Building a superpotential for a shifted logarithmic potential in two dimensions, one function at a time

In the continuum in two dimensions, H = −∇² + V(r) (ħ = 1, mass ½), with V(r) = 50 ln(1 + r). Bound the lowest level E with m = 0 and with |m| = 2 by factorizing H. Errors are relative to the kinetic energy.

Bounds are rounded outwards (lower ones down, upper ones up). Errors come from the printed numbers, unless stated otherwise.

For m = 0 and any φ(r), let A = d/dr − 1/(2r) + φ. On reduced radial functions H = A†A + L, where L = V + φ′ + φ/r − φ², so E ≥ inf L (Barta), as A†A ≥ 0. If the solution of Au = 0 has a finite norm and energy, it gives the upper bound ⟨L⟩. Maximizing inf L is a convex problem. Of 27 candidate terms, each step adds the one that does best and can be rounded and proved in interval arithmetic, with near ties going to the shorter formula. A few of the others, picked by rank, are compared with it, using unrounded and uncertified optima. The tables give each step's bounds, L at a few radii, and the time to round and prove the lower bound. Errors are measured from the middle of the node count's interval.

1. Alone, r e^(−r) leaves an error of 13%. Using r/√(0.25 + r²) instead would make it 2.7 times as large, and using r/(0.25 + r²) instead would make it 3.1 times as large. With φ = 10.1r e^(−r), L = 50 ln(1 + r) + 20.2e^(−r) − 10.1r e^(−r) − 102.01r²e^(−2r) ≥ 20.07, tightest at r ≈ 0.52.
2. Adding r/√(0.25 + r²) removes 52% of the error. That gain would be 98% as large with r e^(−10r), 91% with 1/(0.2 + r) and under 1% with 1/r. With φ = 15r e^(−r) − 2.36r/√(0.25 + r²), L = 50 ln(1 + r) − 4.72/√(0.25 + r²) − 5.5696r²/(0.25 + r²) + 2.36r²/(0.25 + r²)^(3/2) + 30e^(−r) − 15r e^(−r) + 70.8r²e^(−r)/√(0.25 + r²) − 225r²e^(−2r) ≥ 20.47, tightest at r ≈ 0.36.
3. Adding r e^(−4r²) removes 53% of the error. That gain would be 96% as large with r/√(1 + r²), 3.9% with 1/(0.1 + r) and under 1% with 1/r. With φ = 16r e^(−r) − 2.4r/√(0.25 + r²) − 0.82r e^(−4r²), φ′ = 16(1 − r)e^(−r) − 4.8/(1 + 4r²)^(3/2) + 0.82(8r² − 1)e^(−4r²) and L ≥ 20.67, tightest at r ≈ 0.16 and 0.57.
4. Adding r e^(−r²) removes 60% of the error. That gain would be 99.9% as large with r e^(−5r). The term r/√(0.25 + r²) drops out. With φ = 14.6r e^(−r) − 1.3r e^(−4r²) − 2.903r e^(−r²), L = 50 ln(1 + r) + 29.2e^(−r) − 14.6r e^(−r) − 213.16r²e^(−2r) − 5.806e^(−r²) + 5.806r²e^(−r²) + 84.7676r²e^(−r(1 + r)) − 8.427409r²e^(−2r²) − 2.6e^(−4r²) + 10.4r²e^(−4r²) + 37.96r²e^(−r(1 + 4r)) − 7.5478r²e^(−5r²) − 1.69r²e^(−8r²) ≥ 20.776, tightest at r ≈ 0.29 and 0.65.
5. Adding r/√(0.04 + r²) removes 65% of the error. That gain would be 63% as large with r e^(−25r²). With φ = 17r e^(−r) − 1.12r e^(−4r²) − 4.288r e^(−r²) − 0.2323r/√(0.04 + r²), φ′ = 17(1 − r)e^(−r) + 1.12(8r² − 1)e^(−4r²) + 4.288(2r² − 1)e^(−r²) − 1.1615/(1 + 25r²)^(3/2) and L ≥ 20.821, tightest at r ≈ 0.058, 0.32 and 0.72.

A validated node count gives 20.8455 < E < 20.8456, with a kinetic energy near 6.17.
step | lower | error | upper | error | L(0.03) | L(0.15) | L(0.32) | L(0.56) | L(1) | time
1 | 20.07 | 13% | u ∉ L² | – | 20.70 | 21.37 | 20.69 | 20.10 | 24.57 | 20 ms
2 | 20.47 | 6.1% | u ∉ L² | – | 20.66 | 20.62 | 20.49 | 20.81 | 26.03 | 70 ms
3 | 20.67 | 2.8% | u ∉ L² | – | 20.78 | 20.69 | 20.78 | 20.68 | 24.19 | 0.1 s
4 | 20.776 | 1.1% | u ∉ L² | – | 20.923 | 20.883 | 20.781 | 20.797 | 21.859 | 0.1 s
5 | 20.821 | 0.40% | u ∉ L² | – | 20.833 | 20.853 | 20.822 | 20.850 | 21.189 | 0.2 s

Refitting without one term multiplies the final unrounded error by 17 (r e^(−r)), 10 (r e^(−4r²)), 7.8 (r e^(−r²)) and 2.9 (r/√(0.04 + r²)). At step 5 the dual optimum (uncertified), the lowest-energy distribution that these terms can't rule out, puts probabilities 0.167, 0.662 and 0.171 at r ≈ 0.0629, 0.327 and 0.747. Its ⟨r⟩ ≈ 0.355 and ⟨V⟩ ≈ 14.6 compare with the true 0.355 and 14.7.

For |m| = 2, L = V + φ′ + 5φ/r − φ².

1. Alone, r/√(0.25 + r²) leaves an error of 14%. Using r e^(−r) instead would make it 1.3 times as large, and using r/(1 + r²) instead would make it 1.3 times as large. With φ = 4r/√(0.25 + r²), L = 50 ln(1 + r) + 24/√(0.25 + r²) − 16r²/(0.25 + r²) − 4r²/(0.25 + r²)^(3/2) ≥ 40.1, tightest at r ≈ 0.87. Here u = r^(5/2) exp(−4√(0.25 + r²)).
2. Adding r e^(−r²) removes 66% of the error. That gain would be 80% as large with r e^(−0.5r). With φ = 5.4r/√(0.25 + r²) − 3.1r e^(−r²), L = 50 ln(1 + r) + 32.4/√(0.25 + r²) − 29.16r²/(0.25 + r²) − 5.4r²/(0.25 + r²)^(3/2) − 18.6e^(−r²) + 6.2r²e^(−r²) + 33.48r²e^(−r²)/√(0.25 + r²) − 9.61r²e^(−2r²) ≥ 41.11, tightest at r ≈ 0.71. Here u = r^(5/2) exp(−5.4√(0.25 + r²) − 1.55e^(−r²)).
3. Adding r e^(−0.5r) removes 63% of the error. That gain would be 88% as large with r e^(−4r²). With φ = 2.9r/√(0.25 + r²) − 1.84r e^(−r²) + 2.95r e^(−0.5r), φ′ = 5.8/(1 + 4r²)^(3/2) + 1.84(2r² − 1)e^(−r²) + 1.475(2 − r)e^(−0.5r) and L ≥ 41.44, tightest at r ≈ 0, 0.74 and 1.4.

A validated node count gives 41.63396 < E < 41.63397, with a kinetic energy near 11.2.
step | lower | error | upper | error | L(0.3) | L(0.57) | L(0.83) | L(1.1) | L(2) | time
1 | 40.1 | 14% | 41.79 | 1.4% | 48.2 | 42.2 | 40.2 | 41.0 | 49.7 | 30 ms
2 | 41.11 | 4.7% | 41.651 | 0.15% | 46.02 | 41.53 | 41.26 | 41.69 | 42.03 | 80 ms
3 | 41.44 | 1.7% | 41.6387 | 0.042% | 43.65 | 41.69 | 41.47 | 41.54 | 43.37 | 0.1 s

At step 2 the dual optimum (uncertified), the lowest-energy distribution that these terms can't rule out, puts probabilities 0.90 and 0.10 at r ≈ 0.74 and 1.6. Its ⟨r⟩ ≈ 0.826 and ⟨V⟩ ≈ 29.7 compare with the true 0.857 and 30.4.